Delsarte–Yudin and Cohn–Woo three-point bounds for 21 particles on the sphere S⁴ with the Riesz repulsion 1/r^(3/2)

N = 21 classical particles lie on the unit sphere in ℝ⁵, and r is the chord between two. The energy E sums 1/r^(3/2) over all 210 pairs, and E₀ is its minimum.

Bounds are rounded outwards (lower ones down, upper ones up). The percentages that pairs and triples leave or close come from the printed bounds.

With t = x·y = 1 − r²/2, a pair has f(t) = 1/(2 − 2t)^(3/4). The zonal polynomials of S⁴ are P₁ = t, P₂ = (5t² − 1)/4, P₃ = (7t³ − 3t)/4, P₄ = (21t⁴ − 14t² + 1)/8, P₅ = (33t⁵ − 30t³ + 5t)/8, … By the addition theorem, each structure factor S_k = 1 + (2/21) Σ_pairs P_k(t) is a sum of squares. For h = Σ c_k P_k,
E = 220.5 c₀ − 10.5 h(1) + Σ_pairs (f − h) + 10.5 Σ_(k≥1) c_k S_k,
so E₀ ≥ 220.5 c₀ − 10.5 h(1) if h ≤ f and c₁, c₂, … ≥ 0.

Where should h touch f? The uniform moments are ⟨t^j⟩ = 0, 1/5, 0, 3/35, 0, … If S₁ to S_m vanished, a particle's 20 partners would have Σ t^j = 21⟨t^j⟩ − 1 = −1, 16/5, −1, 4/5, −1, … up to j = m. Rule m, the Gauss or Radau quadrature for these sums, puts w partners at each root t of a polynomial. As f's derivatives are nonnegative, its Hermite interpolant there is an h ≤ f. Each has c_k ≥ 0, and proves E₀ ≥ 10.5 Σ w f. The last column is the rule's own 1 + Σ w P_(m+1)(t), which no real configuration can make negative. All entries are calculated from the unrounded t and w.
m | polynomial | t (w) | f(t) | lower bound | S_(m+1)
1 | 20t + 1 | −1/20 (20) | 0.5732 | 120.3 | −3.9
2 | (t + 1)(95t − 11) | −1 (2.97), 0.116 (17.03) | 0.3536, 0.6521 | 127.62 | −3.4
3 | 75t² + 20t − 11 | −0.539 (7.95), 0.272 (12.05) | 0.4304, 0.7546 | 131.415 | −0.17
4 | (t + 1)(77t² + 18t − 11) | −1 (0.18), −0.513 (8.03), 0.279 (11.8) | 0.3536, 0.4360, 0.7597 | 131.5104 | 2.3
At m = 5, 7t³ + 70t² + 17t − 10 has a root outside (−1, 1). Rule 4 has S₆ = 2.2, S₇ = −0.37, S₈ = 0.77, S₉ = 1.2, S₁₀ = 1.3. Imposing S_k ≥ 0 up to k = 18 gives 131.5229.

For an explicit h of degree 4, round the nodes to −1, −0.5, −0.5, 0.3, 0.3 (doubled where h is tangent). Calculated unrounded and shown to 6 decimals, f's divided differences are
order 0: 0.353553, 0.438691, 0.438691, 0.77697, 0.77697
order 1: 0.170276, 0.219346, 0.422848, 0.832467
order 2: 0.09814, 0.254378, 0.512025
order 3: 0.120183, 0.322059
order 4: 0.155289
h = 0.353553 + 0.170276(t + 1) + 0.09814(t + 1)(t + 0.5) + 0.120183(t + 1)(t + 0.5)² + 0.155289(t + 1)(t + 0.5)²(t − 0.3)
= 0.591298 + 0.448303t + 0.439444t² + 0.384174t³ + 0.155289t⁴
= 0.692497 + 0.612949 P₁ + 0.434376 P₂ + 0.219528 P₃ + 0.059158 P₄.
Here f − h = (t + 1)(t + 0.5)²(t − 0.3)² f⁽⁵⁾(ξ)/120 ≥ 0, h(1) = 2.018508 and E₀ ≥ 131.501.

Could real particles follow rule 4? Call its shells A, B, C. The polynomials ℓ_a = Σ ℓ_ak P_k that are 1 on shell a and 0 on the others are 0.0917 + 0.375 P₁ + 1.2833 P₂, 0.2041 − 1.8699 P₁ − 2.074 P₂, 0.7042 + 1.4949 P₁ + 0.7907 P₂. Sums of their products would be uniform averages, so a pair in shell c, at t, would carry 21 Σ ℓ_ak ℓ_bk P_k(t)/n_k − ℓ_a(1)δ_bc − ℓ_b(1)δ_ac triangles with the other sides a and b, where n_k = 1, 5, 14 counts harmonics. The table uses the unrounded t and ℓ, and takes each triangle on one of its sides.
ab on c | Gram determinant | count
AA on A | −4 | −1.444
AB on A | −2.288 | 3.085
AC on A | −0.52 | −2.467
BB on A | −1.051 | −7.358
BC on A | −0.055 | 12.299
CC on A | −0.311 | 1.966
BB on B | −0.057 | 1.334
BC on B | 0.543 | 5.853
CC on B | 0.502 | 5.677
CC on C | 0.81 | 6.907
The count is negative for AA on A, AC on A and BB on A. The count is positive, although a negative determinant forbids the triangle, for AB on A, BC on A, CC on A and BB on B.

For three distinct particles x, y, z let u = x·y, v = x·z, p = y·z − uv and q = (1 − u²)(1 − v²). The zonal polynomials of the azimuths about x become Q₀ = 1, Q₁ = p, Q₂ = (4p² − q)/3, Q₃ = 2p³ − pq, Q₄ = (16p⁴ − 12p²q + q²)/5, Q₅ = (16p⁵ − 16p³q + 3pq²)/3, … Averaged over triples, M_k[i, j] = 19⟨u^i v^j Q_k⟩ + ⟨u^(i+j) (1 − u²)^k⟩ is positive semidefinite, by the same addition theorem, and the Gram determinant requires q ≥ p². A semidefinite program adds this up to total degree D, and interval arithmetic verifies its bound.
D | moments | nearest shells t (w) with w > 0.06, uncertified | lower bound | seconds
8 | 40 | −0.73 (1.2), −0.48 (7.1), 0.28 (11.3), 0.36 (0.4) | 131.5408 | 0.1
10 | 66 | −0.71 (1.2), −0.5 (6.7), −0.11 (0.7), 0.28 (11.4) | 131.5645 | 0.5
12 | 101 | −0.72 (0.9), −0.53 (5.8), −0.32 (1.6), 0.15 (1.6), 0.29 (10.2) | 131.5736 | 2.5
14 | 146 | …, −0.55 (4.7), −0.42 (2.3), −0.06 (0.6), 0.25 (5.2), 0.31 (6.2) | 131.57816 | 5.9
16 | 203 | …, −0.49 (4.8), −0.2 (1.1), 0.16 (0.6), 0.28 (9.5), 0.35 (1.4) | 131.58156 | 29

The best of 1000 numerical descents has, numerically, 2 kinds of site (15 + 6). Its pairs lie at t = −0.632 (×30), −1/2 (×45), −1/5 (×15), 1/4 (×60), 0.316 (×60), where f = 0.4117, 0.4387, 0.5186, 0.7378, 0.7908 (at the unrounded t). Its verified energy gives 131.58156 ≤ E₀ ≤ 131.58451. Random positions average 158.39, so the correlation energy (the amount that the upper bound saves) is 26.81. Pairs alone leave 0.23% of the correlation energy. Triples close 29.1% of that at D = 8, 67.5% at D = 10, 82.3% at D = 12, 89.7% at D = 14 and 95.2% at D = 16, leaving 0.011%.

At D = 10 the gain over pairs (uncertified) falls to 85% without M₀, 20% without M₁, 39% without M₂ and 42% without M₃. It stays above 95% without any one of q ≥ p², M₄ and M₅. At D = 16, S₁ to S₈ are 0, 0, 0, 0.018, 2.5, 1.7, 0.12, 0.65 in the relaxed optimum (where 0 means under 10⁻⁴) and 0, 0, 6.7×10⁻⁵, 0.018, 2.5, 1.7, 0.14, 0.69 in the trial. On the trial, the certificate's slack comes from M₂ (52%), penalized triangles (24%), M₃ (18%) and smaller terms (6%). No pair's slack can exceed the gap, so interval bounds on it show that a ground state has every r ≥ 0.6.